Is Seidl's plan optimal for four electrons with a softened Coulomb repulsion?

On a continuous line, the unit cells from x = 0 to 10 have constant densities ρ = A 0.35, B 0.15, C 0.25, D 0.55, E 0.7, F 0.65, G 0.35, H 0.2, J 0.25, K 0.55. Pairs at distance d repel with w = 1/√(d² + 6.25). V is the least mean repulsion of any plan, a joint distribution of the 4 positions with density ρ.

Bounds on V are rounded outwards (lower ones down, upper ones up), and percentages come from the printed numbers. Numbers after “at least” are rounded down, and those after “within” up, as is the constant κ.

With ∫xρ = 20.8 and ∫x²ρ ≈ 136.63, the mean d² of a pair is at most (2/3)(136.63 − 432.64/4) ≈ 19.0, which would need a fixed centre of mass. As w is falling and convex in d², V ≥ 1.194.

The running totals of ρ are 0.35, 0.5, 0.75, 1.3, 2, 2.65, 3, 3.2, 3.45, 4. Seidl's plan puts particles where they reach t, t + 1, t + 2 and t + 3, for t uniform in (0, 1), moving linearly through
t | positions | repulsion, at the unrounded positions
0 | 0, 3.45, 5, 7 | 1.431
0.2 | 0.57, 3.82, 5.31, 8 | 1.379
0.3 | 0.86, 4, 5.46, 8.4 | 1.368
0.35 | 1, 4.07, 5.54, 8.6 | 1.362
0.45 | 1.67, 4.21, 5.69, 9 | 1.391
0.5 | 2, 4.29, 5.77, 9.09 | 1.418
0.65 | 2.6, 4.5, 6, 9.36 | 1.459
0.75 | 3, 4.64, 6.29, 9.55 | 1.479
1 | 3.45, 5, 7, 10 | 1.461
Integrating over t gives V ≤ 1.4242286. The plan would be optimal if w were convex in d, but w is concave below d ≈ 1.77. The tangent at d = 3.19 stays under w down to 0, and using it on that stretch makes w convex and gives V ≥ 1.4028796. The two differ because neighbours come within 1.47.

A plan on cell centres becomes a continuous one, with the same distances, when all particles slide together across their cells. This one gives V ≤ 1.4327:
probability | cells | d | repulsion, rounded
0.2 | ADFH | 3, 5, 7, 2, 4, 2 | 0.2561 + 0.1789 + 0.1345 + 0.3123 + 0.2120 + 0.3123 = 1.4061
0.15 | AEFJ | 4, 5, 8, 1, 4, 3 | 0.2120 + 0.1789 + 0.1193 + 0.3714 + 0.2120 + 0.2561 = 1.3497
0.1 | BEFJ | 3, 4, 7, 1, 4, 3 | 0.2561 + 0.2120 + 0.1345 + 0.3714 + 0.2120 + 0.2561 = 1.4421
0.05 | BEFK | 3, 4, 8, 1, 5, 4 | 0.2561 + 0.2120 + 0.1193 + 0.3714 + 0.1789 + 0.2120 = 1.3497
0.15 | CEFK | 2, 3, 7, 1, 5, 4 | 0.3123 + 0.2561 + 0.1345 + 0.3714 + 0.1789 + 0.2120 = 1.4652
0.1 | CEGK | 2, 4, 7, 2, 5, 3 | 0.3123 + 0.2120 + 0.1345 + 0.3123 + 0.1789 + 0.2561 = 1.4061
0.1 | DDGK | 0, 3, 6, 3, 6, 3 | 0.4000 + 0.2561 + 0.1538 + 0.2561 + 0.1538 + 0.2561 = 1.4759
0.15 | DEGK | 1, 3, 6, 2, 5, 3 | 0.3714 + 0.2561 + 0.1538 + 0.3123 + 0.1789 + 0.2561 = 1.5286

For a lower bound, take any plan and round each coordinate up or down at random, independently and without bias, to a mesh of spacing h. That adds a variance of h²/6 on average, so if w″ ≤ κ the repulsion rises by at most κh²/6 for each pair, or κh² in all. Here w″ peaks at d² = 9.375, and κ = 0.013 suffices. Whatever the plan, each cell's weight goes equally to its ends, giving node occupations m. So for any potential u on the nodes, the rounded plan costs at least the mesh bound, Σmu + min(repulsion − Σu), minimized over all their configurations. For h = 1, with an optimal u rounded:
x = 0, 1, 2, 3, 4, 5, 6, 7, 8, 9, 10: m = 0.175, 0.25, 0.2, 0.4, 0.625, 0.675, 0.5, 0.275, 0.225, 0.4, 0.275; u = 0, 0.0924, 0.197, 0.3195, 0.3785, 0.4071, 0.3712, 0.3122, 0.1966, 0.092, 0
Rounded down, Σmu is 1.05414 and the minimum is 0.36738, with particles at 0, 3, 5 and 7.

Finer meshes, with upper bounds from sliding plans across cells of side h (the best of which stands for V in gap/V), give
h | nodes | mesh bound | κh², rounded up | V ≥ | V ≤ | gap/V | time
1 | 11 | 1.4215 | 0.0130 | 1.4085 | 1.4327 | 1.7% | 0.01 s
1/2 | 21 | 1.4232 | 0.0033 | 1.4199 | 1.4258 | 0.41% | 0.02 s
1/4 | 41 | 1.42350 | 0.00082 | 1.42268 | 1.42441 | 0.12% | 0.1 s
1/8 | 81 | 1.42371 | 0.00021 | 1.42350 | 1.42390 | 0.028% | 1 s
1/16 | 161 | 1.423737 | 0.000051 | 1.423686 | 1.423787 | 0.0071% | 13 s

In the finest mesh plan, particles can coincide, and the centre of mass has variance 0.48, against 0.54 in Seidl's. A particle's mean distance to its nearest neighbour, by its cell, is (uncertified)
cell | A | B | C | D | E | F | G | H | J | K
Seidl's plan | 3.27 | 2.68 | 1.96 | 1.54 | 1.53 | 1.49 | 1.75 | 2.35 | 3.00 | 3.24
mesh plan | 3.35 | 3.00 | 2.03 | 1.27 | 1.36 | 1.35 | 2.01 | 2.26 | 3.01 | 3.27

The best of these bounds are 1.423686 ≤ V ≤ 1.423787, so Seidl's plan is too high by at least 0.031%. Changing the range in w = 1/√(d² + s), and taking the better of the mesh h = 1/8 and the bounds from Seidl's plan:
s | V ≥ | V ≤ | Seidl's plan | which is
1 | 1.8615 | 1.8616 | 1.8616 | optimal, as the tangent at d = 1.28 leaves w unchanged at all its distances
2.25 | 1.70711 | 1.70794 | 1.70794 | within 0.049%, but not proved optimal
16 | 1.10589 | 1.10607 | 1.11099 | too high by at least 0.44%
56.25 | 0.70561 | 0.70566 | 0.70917 | too high by at least 0.49%